Is there a complete gap above band 1 of a square lattice with plane group p4?

An atom in the infinite continuum has H = −∇² + V with

V = 1.5 (cos x + cos y) + 1.5 [cos(2x + y) + cos(x − 2y)].

Lengths are in units of a/2π and energies of (2πħ/a)²/2m, for a square of side a. Reciprocal vectors G = (h, j) have integer entries, and |G|² = h² + j². Bound Δ = min E₂(k) − max E₁(k), over the whole Brillouin zone of the primitive cell.

Bounds are rounded outwards (lower ones down, upper ones up), and squared distances are rounded up. Percentages and bounds on Δ come from the printed numbers, unless marked “before rounding” or “by slope”.

Term by term, V ≥ v = −(1.5×2 + 1.5×2) = −6. Treated as separate oscillators (uncertified), the wells give Δ ≈ 3.0.

well at (in units of π) | per primitive cell | V | curvatures κ | quanta √(2κ) | lowest level
(1, 1) | 1 | −6.00 | 9.00, 9.00 | 4.24, 4.24 | −1.76
(0.25, 0.66) | 4 | −2.44 | 5.70, 7.94 | 3.38, 3.98 | 1.24

Symmetry and time reversal leave 1/4 of the zone, a triangle with corners Γ = (0, 0), M = (1/2, 1/2) and M′ = (1/2, −1/2), where |k|² ≤ 1/2. Plane waves up to a cutoff give upper bounds. On the rest H(k) ≥ d(G) = (|G| − |k|max)² − 6. If every d exceeds 0.2, subtracting Σ V|G⟩⟨G|V/(d − 0.2) over them (Schur) gives a lower matrix, whose levels below 0.2 are lower bounds at every k. Where a coarse search puts the edges, the two matrices give:

G² up to | waves | least d | E₁ at M | E₂ at X = (1/2, 0)
2 | 9 | (√4 − 0.707)² − 6 ≈ −4.3 | ≤ −1.52, no lower bound | ≤ 0.28, no lower bound
5 | 21 | (√8 − 0.707)² − 6 ≈ −1.5 | ≤ −2.15, no lower bound | ≤ 0.02, no lower bound
13 | 45 | (√16 − 0.707)² − 6 ≈ 4.8 | [−2.414, −2.366] | [−0.131, −0.103]
29 | 97 | (√32 − 0.707)² − 6 ≈ 18.5 | [−2.38481, −2.38460] | [−0.11400, −0.11389]

With 97 waves, the symmetry points and corners show that Δ ≤ −0.11 + 2.39 = 2.28:

k | levels for V = 0 | E₁ | E₂
Γ | 0, 1 (×4) | [−2.39, −2.38] | [0.12, 0.13]
X = (1/2, 0) | 1/4 (×2) | [−2.39, −2.38] | [−0.12, −0.11]
M | 1/2 (×4) | [−2.39, −2.38] | [−0.10, −0.09]

In between, use that H(k) − |k|² is affine in k. Cut the domain into six cells and freeze the lowest state of each centre. Its energy is at least E₁ and convex in k, so the corners prove E₁ ≤ −2.31:

corners | top Ritz value there
Γ, (1/4, 1/4), (1/2, 0) | −2.31, −2.35, −2.31
Γ, (1/2, 0), (1/4, −1/4) | −2.31, −2.31, −2.35
(1/4, −1/4), (1/2, −1/4), M′ | −2.35, −2.37, −2.34
(1/4, −1/4), (1/2, 0), (1/2, −1/4) | −2.35, −2.35, −2.37
(1/4, 1/4), (1/2, 1/4), (1/2, 0) | −2.35, −2.37, −2.35
(1/4, 1/4), M, (1/2, 1/4) | −2.35, −2.34, −2.37

For E₂, cut the domain afresh, and in each cell add to the lower matrix a large multiple of the projector on the centre's lowest state. That has rank one, so the least eigenvalue μ is still at most E₂. For any point c, μ − |k − c|² is concave in k, so its least value at the corners bounds the whole cell. With rounded entries this gives E₂ ≥ −0.17:

corners | μ there | c | squared distance to c | least difference
Γ, (1/4, 1/4), (1/2, 0) | 0.06, −0.06, −0.16 | (0.47, 0.02) | 0.23, 0.11, 0.01 | −0.17
Γ, (1/2, 0), (1/4, −1/4) | 0.06, −0.16, −0.05 | (0.47, 0) | 0.23, 0.01, 0.12 | −0.17
(1/4, −1/4), (1/2, −1/4), M′ | −0.07, −0.11, −0.12 | (0.45, −0.4) | 0.07, 0.03, 0.02 | −0.14
(1/4, −1/4), (1/2, 0), (1/2, −1/4) | −0.05, −0.13, −0.11 | (0.5, −0.08) | 0.10, 0.01, 0.03 | −0.15
(1/4, 1/4), (1/2, 1/4), (1/2, 0) | −0.05, −0.11, −0.12 | (0.5, 0.1) | 0.09, 0.03, 0.01 | −0.14
(1/4, 1/4), M, (1/2, 1/4) | −0.06, −0.12, −0.11 | (0.48, 0.4) | 0.08, 0.02, 0.03 | −0.14

Conversely, E₁ ≥ −2.38481 at M and E₂ ≤ −0.11389 at X = (1/2, 0), so Δ ≤ 2.27092. The slack is the distance to that, as a share of its size. Now bisect the worst cell repeatedly, each half keeping its parent's bound if that is better. Here the corner values and distances aren't rounded. For comparison, the last column uses only that √(E + 6) has slope at most 1 in k, with at least as many cells.

cells | max E₁ ≤ | min E₂ ≥ | Δ ≥ | slack | time | Δ ≥, by slope
1 + 1 | −2.10 | −0.51 | 1.59 | 30% | 8 ms | −2.27
6 + 6 | −2.31 | −0.16 | 2.15 | 5.3% | 55 ms | 0.06
24 + 24 | −2.369 | −0.117 | 2.252 | 0.83% | 0.2 s | 1.16
100 + 100 | −2.3822 | −0.1140 | 2.2682 | 0.12% | 0.95 s | 1.74
400 + 100 | −2.38454 | −0.11400 | 2.27054 | 0.017% | 2.2 s | 2.03

So 2.27054 ≤ Δ ≤ 2.27092, and the gap is complete. Before rounding, the cutoff's uncertainty in the two levels behind the upper bound makes up 83% of this interval. Discarding the cells whose bounds rule them out puts the minimum within 0.045 of X = (1/2, 0), up to symmetry. The oscillator estimate is about 1.3 times the gap.

The same proof at other depths gives:

V scaled by | max E₁ | min E₂ | Δ
0.25 | [0.01, 0.02] | [0.33, 0.34] | [0.31, 0.33]
0.5 | [−0.66, −0.64] | [0.28, 0.29] | [0.92, 0.95]
0.75 | [−1.47, −1.45] | [0.12, 0.13] | [1.57, 1.60]
1 | [−2.38481, −2.38454] | [−0.11400, −0.11389] | [2.27054, 2.27092]